Choosing N-representability conditions beyond P, Q and G: two As–N π bonds and two lone pairs of AsN at 2.45 Å

AsN, with its nuclei 2.45 Å apart along z. We keep 8 electrons in 6 atom-centred combinations of RHF/def2-TZVP orbitals, and freeze the other 32. They are 1 = s(As), 2 = s(N), 3 = px(As), 4 = px(N), 5 = py(As), 6 = py(N).

H = Σ h_pq E_pq + ½ Σ (pq|rs)(E_pq E_rs − δ_qr E_ps), where E_pq = a_p†a_q + b_p†b_q, and a and b annihilate up and down electrons. Our bounds are for this finite model, defined by these rounded integrals, with h_pq = h_qp, (pq|rs) = (qp|rs) = (rs|pq) and all others zero. All energies are in millihartree.
h11 = −2717, h22 = −3313, h33 = −2226, h44 = −2903, h55 = −2226, h66 = −2903, h12 = 6, h34 = 19, h56 = 19
(11|11) = 461, (11|22) = 180, (11|33) = 389, (11|44) = 197, (11|55) = 389, (11|66) = 197, (22|22) = 752, (22|33) = 189, (22|44) = 657, (22|55) = 189, (22|66) = 657, (33|33) = 376, (33|44) = 207, (33|55) = 334, (33|66) = 204, (44|44) = 688, (44|55) = 204, (44|66) = 619, (55|55) = 376, (55|66) = 207, (66|66) = 688
(13|13) = 81, (15|15) = 81, (23|23) = 1, (24|24) = 119, (25|25) = 1, (26|26) = 119, (34|34) = 2, (35|35) = 21, (46|46) = 34, (56|56) = 2
(11|12) = −2, (11|34) = −6, (11|56) = −6, (22|34) = −18, (22|56) = −18, (33|12) = −3, (33|34) = −3, (33|56) = −3, (44|12) = −3, (44|34) = −16, (44|56) = −14, (55|12) = −3, (55|34) = −3, (55|56) = −3, (66|12) = −3, (66|34) = −14, (66|56) = −16
(13|14) = −3, (13|23) = −1, (13|24) = 6, (14|24) = −1, (15|16) = −3, (15|25) = −1, (15|26) = 6, (16|26) = −1, (23|24) = −6, (25|26) = −6, (34|56) = 2, (35|46) = 1, (36|46) = −1, (45|46) = −1

How cheaply can we bound the energy E of the lowest singlet to within 1? The variational 2-RDM (two-electron reduced density matrix) lower bound, or bootstrap, is a semidefinite program. Its unknowns are the one- and two-body moments (expectation values), and it minimizes ⟨H⟩ under conditions that the true state meets. The moments that it finds, the minimizer, need not be those of any state. They can be taken real, and averaged over spin rotations and the changes of orbitals' signs that leave H unchanged. We start with the sum rules ⟨N⟩ = 8, ⟨E_pq N⟩ = 8⟨E_pq⟩ and ⟨S²⟩ = 0, and with ⟨O†O⟩ ≥ 0 for every O that removes two electrons (the P condition), adds two (Q) or moves one (G). At each step we try further conditions, going on to larger ones, up to a limit, if none gains much. We shortlist them by their results, and from that list keep the cheapest that meets the target, or else the cheapest that gains at least half as much as the best.

For orbital 1, say, α1 = a1†a1, β1 = b1†b1, α1′ = 1 − α1, n1 = E11, m1 = 2 − n1, q1 = n1 − 1, S1 is its spin, and z1 and s1 project on zero and single occupation. A configuration lists the number of electrons in each orbital. The upper bound comes from a trial state, here the lowest singlet eigenvector, at −13400.10. Its main configurations, with their weights rounded down, are 221111 62.6%, 221120 15.3%, 222011 15.3%, 220220 1.9%, 222002 1.9%, 220211 0.88%. Numbers are computed in floating point unless they are called proved. Proved bounds are rounded outwards. Unproved energies and gains can be off by 1 in their last digit, as we round them so that they add up. Working uses the printed numbers, an expectation value given without working uses the unrounded moments, and a 0 may be a small number rounded.

Step 1. P, Q and G give −13424.26, which leaves a gap of 24.16. We show a few of the moments, rounded, in units of 10⁻⁴. We mostly pick ones that differ a lot from the trial state's, or that a test below depends on.
moment | meaning | trial state | minimizer
q3 | excess electrons in px(As) | 1497 | 1867
z2 | s(N) empty | 57 | 85
q3q5 | excess electrons in px(As) times excess electrons in py(As) | −387 | −939
S2·S3 | spin correlation of s(N) and px(As) | 0 | −12
S3·S6 | spin correlation of px(As) and py(N) | −1924 | −1509
S4·S5 | spin correlation of px(N) and py(As) | −1924 | −1509
E42² | a pair from s(N) to px(N) | −440 | −564
Against the trial state, the minimizer changes the terms of H that move no electrons by −32.7. Among the others, it saves most on moving a pair from s(N) to px(N) (−1.5), then a pair from s(N) to py(N) (−1.5), then two electrons from px(As) and py(As) to px(N) and py(N) (−1.1).

To find the numbered tests, we scan thousands of simple inequalities at the minimizer, and pick a few that it breaks, favouring short ones with a large estimated gain.

(1) The spin of s(N) can't pair fully with px(As) and py(As) at once. They have spin j ≤ 1, and its product with a spin ½ is at least −(j + 1)/2. So S2·(S3 + S5) ≥ −s2.
⟨s2 + S2·S3 + S2·S5⟩ = 1 + (−12) + (−12) = −23, which is impossible. The trial state gives 1.2.

(2) X = q3 + q5, the electrons in px(As) and py(As) less 2, takes integer values, so X² ≥ X.
⟨X⟩ = ⟨q3 + q5⟩ = 1867 + 1867 = 3734
⟨X²⟩ = ⟨2 − s3 − s5 + 2 q3q5⟩ = 20000 − 7744 − 7744 + 2(−939) = 2634
⟨½X(X − 1)⟩ = ½(2634) − ½(3734) = −550, which is impossible. The trial state gives 201.

Erdahl's T1 condition is ⟨O†O + OO†⟩ ≥ 0 for any sum O of products of three annihilators. The three-body terms cancel. T2 is like T1, but for products of a creator followed by two annihilators. T2′ extends T2 by letting each of its two squares add its own single annihilators, on any of the same orbitals, to O. Braces limit O to some orbitals. Three sets in braces give the orbitals for each of O's three factors. Doublet or quartet limits O to that spin. We can ask that a few orbitals have a positive reduced density matrix, with only the electron numbers and spins that the other orbitals can complete. Its higher moments are new unknowns, shared with any other condition on those orbitals.
A condition's cost is its number of Lagrange multipliers: one for an equation or inequality, and r(r + 1)/2 for each spin block with r rows, which makes 2034 for P, Q and G. Its least eigenvalue is that of its matrix at the current minimizer, in the moments' units, with a row for each distinct product of operators. Its gain is the rise in the bound when we add it and solve again. A density matrix has a row for each allowed state. Higher moments are chosen to make the least eigenvalue as large as possible, even where kept conditions share them.
To search for good orbitals for a type of condition, we estimate the gains of many choices, solve with up to three of the most promising, and list the best. Other candidates may just take the orbitals of a numbered test. In all we solve with 11 conditions, and list 7.
condition | cost | least eigenvalue | gain
(1) alone | 1 | – | 0.35
(2) for every choice of orbitals | 15 | – | 7.63
(1) for every choice of orbitals | 60 | – | 0.35
quartet T2 on {5,6}†{3,5,6}{4,5,6} | 78 | −195 | 0.84
T2′ on {2,6} | 81 | −16 | 0.04
T1 on {3,4,6}{4,5,6}{4,5,6} | 163 | −222 | 0.80
density matrices of {3,4,5}, {3,4,6} and {3,5,6} | 273 | −49 | 21.26
We keep the density matrices of {3,4,5}, {3,4,6} and {3,5,6}, and the gap falls to 2.90.

Step 2.
moment | meaning | trial state | minimizer
m1 | holes in s(As) | 9 | 166
z2 | s(N) empty | 57 | 89
S1·S4 | spin correlation of s(As) and px(N) | 0 | −54
E42² | a pair from s(N) to px(N) | −440 | −558
E62E15 | electrons from s(N) to py(N) and from py(As) to s(As) | −3 | −123

(3) This tests the amplitude for moving two electrons from s(N) and py(As) to s(As) and py(N) with the T2 operators u = b2†a2b6, v = a1†a2a5 and w = b1†a2b5, writing (u,v) for ⟨u†v + vu†⟩.
(u,u) = ⟨α2β2′β6 + α2′β2β6′⟩ = ⟨α2′ − α2′β2′ − α2′β6 + β2′β6⟩ = 90 − 89 − 90 + 89 = 0
(v,v) = ⟨α1′α2α5 + α1α2′α5′⟩ = ⟨α2′ − α1′α2′ + α1′α5 − α2′α5⟩ = 90 − 2 + 83 − 45 = 126
(w,w) = ⟨β1′α2β5 + β1α2′β5′⟩ = ⟨α2′ − β1′α2′ + β1′β5 − α2′β5⟩ = 90 − 5 + 83 − 47 = 121
(u,v) = ⟨a1†b6†b2a5⟩ = −28
(u,w) = ⟨−b1†b6†b5b2⟩ = −33
(v,w) = ⟨a1†b5†b1a5⟩ = 0
For O = 6u + v + w, (O,O) = 36(0) + 126 + 121 + 12(−28) + 12(−33) + 2(0) = −485, which is impossible. The trial state gives 44.

(4) The spin of s(As) can couple to s(N) only while that holds one electron, and S1·S2 is −¾ in a singlet and ¼ in a triplet. So S1·S2 ≥ −¾ s2.
⟨¾ s2 + S1·S2⟩ = ¾(3) + (−6) = −3.75, which is impossible. The trial state gives 0.1.

We solve with 20 conditions, and list 11.
condition | cost | least eigenvalue | gain
(3) alone | 1 | – | 0.06
(3) with any coefficients | 6 | −13 | 0.07
(2) for every choice of orbitals | 15 | – | 0.00
density matrix of {1,2} | 15 | −0.64 | 0.05
T1 on {1,2,3} | 37 | 1834 | 0.00
T2 on {1,2} | 39 | −2.6 | 0.02
quartet T2 on {3,4,6}†{3,5,6}{4,5,6} | 171 | −56 | 0.23
T1 on {3,4,5,6} | 220 | −42 | 0.13
density matrices of {1,2,3}, {1,2,5} and {1,2,6} | 273 | −0.69 | 0.09
density matrix of {3,4,5,6} | 507 | −9.1 | 0.97
quartet T2 on {2,3,4,6}†{2,4,5,6}{3,4,5,6} | 820 | −56 | 0.23
The last addition has cut the gain of (2) for every choice of orbitals from 7.63 to 0.00. We keep the density matrix of {3,4,5,6}, and the gap falls to 1.93.

Step 3.
moment | meaning | trial state | minimizer
m1 | holes in s(As) | 9 | 143
z2 | s(N) empty | 57 | 87
S1·S6 | spin correlation of s(As) and py(N) | 0 | −42
E42² | a pair from s(N) to px(N) | −440 | −551
E42E13 | electrons from s(N) to px(N) and from px(As) to s(As) | −3 | −103

(5) This tests the amplitude for moving two electrons from s(N) and px(As) to s(As) and px(N) with the T2 operators u = b2†a2b4, v = b1†a2b3 and w = a1†a2a3.
(u,u) = ⟨α2β2′β4 + α2′β2β4′⟩ = ⟨α2′ − α2′β2′ − α2′β4 + β2′β4⟩ = 89 − 87 − 88 + 88 = 2
(v,v) = ⟨β1′α2β3 + β1α2′β3′⟩ = ⟨α2′ − β1′α2′ + β1′β3 − α2′β3⟩ = 89 − 9 + 72 − 49 = 103
(w,w) = ⟨α1′α2α3 + α1α2′α3′⟩ = ⟨α2′ − α1′α2′ + α1′α3 − α2′α3⟩ = 89 − 5 + 72 − 48 = 108
(u,v) = ⟨−b1†b4†b3b2⟩ = −36
(u,w) = ⟨a1†b4†b2a3⟩ = −15
(v,w) = ⟨a1†b3†b1a3⟩ = 0
For O = 8u + 2v + w, (O,O) = 64(2) + 4(103) + 108 + 32(−36) + 16(−15) + 4(0) = −744, which is impossible. The trial state gives 84.

We solve with 16 conditions, and list 8.
condition | cost | least eigenvalue | gain
T2 on {1,2}†{2}{3,4} | 46 | −16 | 0.09
T1 on {1,2,5,6} | 220 | −10 | 0.01
density matrices of {1,2,3}, {1,2,4} and {1,2,6} | 273 | −0.47 | 0.19
T2 on {1,2,3} | 423 | −3.2 | 0.03
T2′ on {1,2,3} | 606 | −3.2 | 0.03
quartet T2 on {2,3,4,6}†{2,4,5,6}{3,4,5,6} | 820 | 1.9 | 0.00
T1 on {2,3,4,5,6} | 875 | −11 | 0.01
quartet T2 on {1,2,4,6}†{1,3,4,5,6}{2,3,4,5,6} | 1830 | −17 | 0.44
We keep quartet T2 on {1,2,4,6}†{1,3,4,5,6}{2,3,4,5,6}, and the gap falls to 1.49.

Step 4.
moment | meaning | trial state | minimizer
m1 | holes in s(As) | 9 | 129
S1·S4 | spin correlation of s(As) and px(N) | 0 | −37
S1·S6 | spin correlation of s(As) and py(N) | 0 | −37
E42² | a pair from s(N) to px(N) | −440 | −521
E62² | a pair from s(N) to py(N) | −440 | −521
Against the trial state, the minimizer changes the terms of H that move no electrons by +1.64. Among the others, it saves most on moving a pair from s(N) to px(N) (−0.96), then a pair from s(N) to py(N) (−0.96), then a pair from s(As) to px(As) (−0.33).

condition | cost | least eigenvalue | gain
density matrices of {1,2,3}, {1,2,4} and {1,2,6} | 273 | −0.23 | 0.08
density matrices of {2,3,4,6} and {2,4,5,6} | 1014 | −3.1 | 1.38
quartet T2 on {1,2,3,5}†{1,3,4,5,6}{2,3,4,5,6} | 1830 | −2.1 | 0.05
We keep the density matrices of {2,3,4,6} and {2,4,5,6}, and the gap falls to 0.11.

These four additions cost 3624, and meet the target. Leaving out each addition in turn would lose 0.00, 0.58, 0.05 and 1.38. So quartet T2 on {1,2,4,6}†{1,3,4,5,6}{2,3,4,5,6}, the costliest that the target can spare, could now be dropped, which would save 1830 and leave a gap of 0.16. For comparison, P, Q and G would leave 22.81 with all of T1 at a cost of 2695, or 17.55 with all of T2′ at a cost of 30201.

For the conditions that we kept, the Lagrange multipliers write H as a constant plus terms with nonnegative expectation values (a sum-of-squares certificate, too long to print). Rounding them and the trial state, checking in exact arithmetic and rounding the result outwards proves −13400.22 ≤ E ≤ −13400.10.
Evaluating the certificate in the trial state shows where the remaining gap is, rounded so as to add up: 0.04 in Q, 0.01 in the density matrix of {3,4,5,6}, 0.01 in quartet T2 on {1,2,4,6}†{1,3,4,5,6}{2,3,4,5,6} and 0.05 in the density matrices of {2,3,4,6} and {2,4,5,6}. The other conditions have under 0.01 each.